Forces and potentials from energy bounds for ¹A′, ³A′ and ³A″ in HeH₃³⁺ (pair of crossed bonds R apart, R = 1.5 bohr)

Two electrons move in the continuum around fixed nuclei: the bonds He–H(1) and H(2)–H(3) have length R and are perpendicular to each other and to the line between their midpoints, which are R apart, where R = 1.5. In atomic units Ĥ = h₁ + h₂ + 1/r₁₂, with h = −∇²/2 − 2/r_He − 1/r_H(1) − 1/r_H(2) − 1/r_H(3). Energies omit the nuclear repulsion, 1/1.5 + 2/1.5 + 2·1/1.837 + 2·2/1.837 ≈ 5.266. The point group is Cs, with He at (−0.69, 0.49, 0), H(1) at (−0.44, −0.99, 0), H(2) at (0.91, 0, 0.75) and H(3) at (0.91, 0, −0.75). In each of the sectors ¹A′ (totally symmetric), ³A′ and ³A″ (transforming like z), the levels are E₀ ≤ E₁ ≤ …, with each multiplet counted once. What does an enclosure of E₀ prove about the exact state?

Bounds are rounded outwards (lower ones and ρ down, upper ones up), and the factor 2λ + 2c − s is rounded up. Relative widths come from the printed numbers.

Certified lower bounds on the levels of h include −3.864 (1a′), −2.738 (2a′), −2.310 (3a′), −2.166 (1a″), −1.596 (4a′), −1.429 (2a″) and −1.244 (3a″). Their sums bound the levels of Ĥ, as the repulsion is positive. Bazley's projection, 1/r₁₂ ≥ (Q r₁₂ Q)⁻¹ with Q spanned by the pairs of 36 orbitals, restores part of it:

sector | some low configurations without repulsion | Bazley's E₀ ≥ | Bazley's E₁ ≥
¹A′ | (1a′)² −7.728, 1a′ 2a′ −6.602, 1a′ 3a′ −6.174 | −6.775 | −5.807
³A′ | 1a′ 2a′ −6.602, 1a′ 3a′ −6.174, 1a′ 4a′ −5.460 | −6.044 | −5.618
³A″ | 1a′ 1a″ −6.030, 1a′ 2a″ −5.293, 1a′ 3a″ −5.108 | −5.499 | −4.827

A normalized ψ of K correlated Gaussians has λ = ⟨Ĥ⟩ and r = (Ĥ − λ)ψ. Even with half its kinetic energy, h is certified to stay above −6.3. So with T the electrons' kinetic energy and any s > 0, Ĥ + c ≥ (T + s)/2 for c = 12.6 + s/2. Given ρ ≤ E₁ and μ ≥ ⟨r|(Ĥ + c)⁻¹|r⟩, the weighted Temple inequality bounds λ − E₀ by ε = μ(ρ + c)/(ρ − λ). Where Bazley's bound on E₀ is closer, ε is the distance to that. The part χ of ψ orthogonal to the exact state lies above ρ and has ⟨χ|Ĥ − E₀|χ⟩ ≤ ε, so ‖χ‖² ≤ b = ε/(ρ − λ) and ⟨χ|T|χ⟩ ≤ τ = 2ε + (2λ + 2c − s)b. By hydrogen's inequality ⟨χ|1/r|χ⟩ ≤ ‖χ‖‖∇χ‖, its 1/r₁₂ is at most √(bτ), and its Σ1/r over both electrons twice that. For an operator A ≥ 0, √⟨A⟩ obeys the triangle inequality, so the exact mean lies between the two values (√⟨ψ|A|ψ⟩ ± √⟨χ|A|χ⟩)², once the larger is divided by 1 − b. Each step is rounded outwards, with μ covering the rounding of λ, and each ± has one more unit in its last digit for the rounding of the root before it.

¹A′ has ρ = −5.807, s = 2 and c = 13.6. Some smaller bases give:

K | λ | μ | ε | b | τ | √(T in ψ) ± √τ | exact T
32 | −6.7182 | 0.00246 | 0.0211 | 0.0232 | 0.316 | 1.673 ± 0.564 | [1.2, 5.2]
64 | −6.71915 | 0.000387 | 0.00331 | 0.00363 | 0.0494 | 1.674 ± 0.224 | [2.1, 3.7]
128 | −6.719275 | 5.25×10⁻⁵ | 0.000449 | 0.000493 | 0.00671 | 1.6738 ± 0.0821 | [2.53, 3.09]

At K = 256 (66 s), λ = −6.7192912 and μ = 1.08×10⁻⁵. Rounding up, ε = 0.0000923, b = 0.0000923/0.9122912 = 0.000102, τ = 2·0.0000923 + 11.77·0.000102 = 0.00139 and √(bτ) = 0.000377.

A | mean in ψ | its root ± √(bound in χ) | exact mean | relative width
T | 2.80157 | 1.6738 ± 0.0374 | [2.67, 2.93] | 9.3%
1/r₁₂ | 0.86981 | 0.9326 ± 0.0196 | [0.833, 0.907] | 8.5%
Σ1/r_He | 3.05001 | 1.7464 ± 0.0276 | [2.95, 3.15] | 6.6%
Σ1/r_H(1) | 1.57871 | 1.2565 ± 0.0276 | [1.51, 1.65] | 8.9%
Σ1/r_H(2) | 1.35597 | 1.1645 ± 0.0276 | [1.29, 1.43] | 10%

³A′ has ρ = −5.618, s = 2 and c = 13.6. Some smaller bases give:

K | λ | μ | ε | b | τ | √(T in ψ) ± √τ | exact T
32 | −6.0288 | 0.00291 | 0.0152 | 0.0371 | 0.519 | 1.814 ± 0.722 | [1.1, 6.7]
64 | −6.02989 | 0.000467 | 0.00905 | 0.0220 | 0.308 | 1.814 ± 0.556 | [1.5, 5.8]
128 | −6.03005 | 7.56×10⁻⁵ | 0.00147 | 0.00357 | 0.0499 | 1.814 ± 0.225 | [2.5, 4.2]

At K = 256 (88 s), λ = −6.030075 and μ = 1.13×10⁻⁵. Rounding up, ε = 0.000219, b = 0.000219/0.412075 = 0.000532, τ = 2·0.000219 + 13.14·0.000532 = 0.00743 and √(bτ) = 0.00199.

A | mean in ψ | its root ± √(bound in χ) | exact mean | relative width
T | 3.29096 | 1.8141 ± 0.0863 | [2.98, 3.62] | 19%
1/r₁₂ | 0.54678 | 0.7394 ± 0.0448 | [0.48, 0.62] | 26%
Σ1/r_He | 2.67503 | 1.6356 ± 0.0632 | [2.47, 2.89] | 16%
Σ1/r_H(1) | 1.41137 | 1.1880 ± 0.0632 | [1.26, 1.57] | 22%
Σ1/r_H(2) | 1.55319 | 1.2463 ± 0.0632 | [1.39, 1.72] | 21%

³A″ has ρ = −4.827, s = 2 and c = 13.6. Some smaller bases give:

K | λ | μ | ε | b | τ | √(T in ψ) ± √τ | exact T
32 | −5.4797 | 0.00285 | 0.0193 | 0.0296 | 0.461 | 1.696 ± 0.680 | [1.0, 5.9]
64 | −5.48070 | 0.000474 | 0.00637 | 0.00975 | 0.152 | 1.696 ± 0.391 | [1.7, 4.4]
128 | −5.48086 | 9.41×10⁻⁵ | 0.00127 | 0.00195 | 0.0304 | 1.696 ± 0.176 | [2.3, 3.6]

At K = 256 (80 s), λ = −5.480892 and μ = 1.97×10⁻⁵. Rounding up, ε = 0.000265, b = 0.000265/0.653892 = 0.000406, τ = 2·0.000265 + 14.24·0.000406 = 0.00632 and √(bτ) = 0.00161.

A | mean in ψ | its root ± √(bound in χ) | exact mean | relative width
T | 2.87562 | 1.6958 ± 0.0796 | [2.61, 3.16] | 19%
1/r₁₂ | 0.52030 | 0.7213 ± 0.0403 | [0.46, 0.59] | 25%
Σ1/r_He | 2.36104 | 1.5366 ± 0.0569 | [2.18, 2.55] | 16%
Σ1/r_H(1) | 1.30829 | 1.1438 ± 0.0569 | [1.18, 1.45] | 21%
Σ1/r_H(2) | 1.42322 | 1.1930 ± 0.0569 | [1.29, 1.57] | 20%

The total energy E is E₀ ∈ [λ − ε, λ] plus the centres' own [5.2659, 5.2660]. The virial theorem gives the force on a uniform stretch, −R dE/dR = E + ⟨T⟩:

state | E | E + ⟨T⟩ | dE/dR | the frame tends to
¹A′ | [−1.4535, −1.4532] | [1.2165, 1.4768] | [−0.99, −0.81] | expand
³A′ | [−0.7644, −0.7640] | [2.2156, 2.8560] | [−1.91, −1.47] | expand
³A″ | [−0.2153, −0.2148] | [2.3947, 2.9452] | [−1.97, −1.59] | expand

The exact means are ordered (with chains of overlapping ones in braces) as follows.
T: {³A″, ¹A′, ³A′}, where ¹A′ lies below ³A′
1/r₁₂: {³A″, ³A′} < ¹A′
Σ1/r_He: {³A″, ³A′} < ¹A′
Σ1/r_H(1): {³A″, ³A′, ¹A′}, where ³A″ lies below ¹A′
Σ1/r_H(2): {¹A′, ³A″, ³A′}